Testing ten moments of four fermion modes

The c are fermion operators, and n = c†c. Does any state have these means?
  (a) ⟨n₁⟩ = 0.2, ⟨n₂⟩ = 0.16, ⟨n₃⟩ = 0.96, ⟨n₁n₂⟩ = 0, ⟨n₁n₃⟩ = 0.16, ⟨n₁n₄⟩ = 0.04, ⟨n₂n₃⟩ = 0.16, ⟨n₂n₄⟩ = 0, ⟨n₃c†₁c₂⟩ = −0.16, ⟨c†₁c†₄c₃c₂⟩ = −0.08
  (b) ⟨n₁⟩ = 0.76, ⟨n₂⟩ = 1, ⟨n₃⟩ = 0.14, ⟨n₁n₂⟩ = 0.26, ⟨n₁n₃⟩ = 0.14, ⟨n₁n₄⟩ = 0.16, ⟨n₂n₃⟩ = 0, ⟨n₂n₄⟩ = 0.54, ⟨n₃c†₁c₂⟩ = −0.2, ⟨c†₁c†₄c₃c₂⟩ = −0.2
  (c) ⟨n₁⟩ = 0.45, ⟨n₂⟩ = 0.3, ⟨n₃⟩ = 0.55, ⟨n₁n₂⟩ = 0.2, ⟨n₁n₃⟩ = 0.05, ⟨n₁n₄⟩ = 0.2, ⟨n₂n₃⟩ = 0.05, ⟨n₂n₄⟩ = 0.05, ⟨n₃c†₁c₂⟩ = 0.05, ⟨c†₁c†₄c₃c₂⟩ = 0.1
  (d) ⟨n₁⟩ = 0.78, ⟨n₂⟩ = 0.72, ⟨n₃⟩ = 0.82, ⟨n₁n₂⟩ = 0.28, ⟨n₁n₃⟩ = 0.72, ⟨n₁n₄⟩ = 0.28, ⟨n₂n₃⟩ = 0.62, ⟨n₂n₄⟩ = 0.62, ⟨n₃c†₁c₂⟩ = −0.28, ⟨c†₁c†₄c₃c₂⟩ = −0.26

(a) For A = x₁·c†₁c₃c₂ + x₂·c†₂c₄c₁ + x₃·n₃c₄ with real x, every state has ⟨A†A + AA†⟩ = xᵀMx ≥ 0 (the T2 condition). Here Mᵢⱼ is the real part of ⟨Oᵢ†Oⱼ + OⱼOᵢ†⟩, for the operators O in A. The given means are real, so the adjoint of each operator has the same mean:
  M₁₁ = ⟨n₁⟩ − ⟨n₁n₂⟩ − ⟨n₁n₃⟩ + ⟨n₂n₃⟩; M₁₂ = 0; M₁₃ = ⟨c†₁c†₄c₃c₂⟩
  M₂₂ = ⟨n₂⟩ − ⟨n₁n₂⟩ + ⟨n₁n₄⟩ − ⟨n₂n₄⟩; M₂₃ = −⟨n₃c†₁c₂⟩
  M₃₃ = ⟨n₃⟩
With the given numbers, M = [[0.2, 0, −0.08], [0, 0.2, 0.16], [−0.08, 0.16, 0.96]]. No principal 2 × 2 minor is negative. Completing squares,
  25xᵀMx = (1/5)(5x₁ − 2x₃)² + (1/5)(5x₂ + 4x₃)² + 20x₃².

No square has a negative coefficient, which proves nothing by itself. But the means are those of 2|1010⟩ + |1001⟩ − 2|0110⟩ + 4|0011⟩ (created in the order of the modes), of squared norm 25.

(b) With the given numbers, M = [[0.36, 0, −0.2], [0, 0.36, 0.2], [−0.2, 0.2, 0.14]]. Completing squares,
  50xᵀMx = (2/9)(9x₁ − 5x₃)² + (2/9)(9x₂ + 5x₃)² − (37/9)x₃².

The squared forms are independent, so a negative coefficient makes xᵀMx negative for some x, and no state has these means. For example, A = 2n₃c₄ + c†₁c₃c₂ − c†₂c₄c₁ demands ⟨n₁⟩ + ⟨n₂⟩ + 4⟨n₃⟩ − 2⟨n₁n₂⟩ − ⟨n₁n₃⟩ + ⟨n₁n₄⟩ + ⟨n₂n₃⟩ − ⟨n₂n₄⟩ + 4⟨n₃c†₁c₂⟩ + 4⟨c†₁c†₄c₃c₂⟩ ≥ 0, but 0.76 + 1 + 4·0.14 − 2·0.26 − 0.14 + 0.16 − 0.54 + 4·(−0.2) + 4·(−0.2) = −0.32.

(c) With the given numbers, M = [[0.25, 0, 0.1], [0, 0.25, −0.05], [0.1, −0.05, 0.55]]. Completing squares,
  20xᵀMx = (1/5)(5x₁ + 2x₃)² + (1/5)(5x₂ − x₃)² + 10x₃².

The means pass, and are those of −2|1100⟩ − |1010⟩ − 2|1001⟩ − |0110⟩ + |0101⟩ + 3|0011⟩, of squared norm 20.

(d) With the given numbers, M = [[0.4, 0, −0.26], [0, 0.1, 0.28], [−0.26, 0.28, 0.82]]. Completing squares,
  50xᵀMx = (1/5)(5x₂ + 14x₃)² + (1/45)(−65x₁ + 9x₃)² − (665/9)x₁².

No state has these means: A = n₃c₄ + c†₁c₃c₂ − 2c†₂c₄c₁ demands ⟨n₁⟩ + 4⟨n₂⟩ + ⟨n₃⟩ − 5⟨n₁n₂⟩ − ⟨n₁n₃⟩ + 4⟨n₁n₄⟩ + ⟨n₂n₃⟩ − 4⟨n₂n₄⟩ + 4⟨n₃c†₁c₂⟩ + 2⟨c†₁c†₄c₃c₂⟩ ≥ 0, but 0.78 + 4·0.72 + 0.82 − 5·0.28 − 0.72 + 4·0.28 + 0.62 − 4·0.62 + 4·(−0.28) + 2·(−0.26) = −0.02.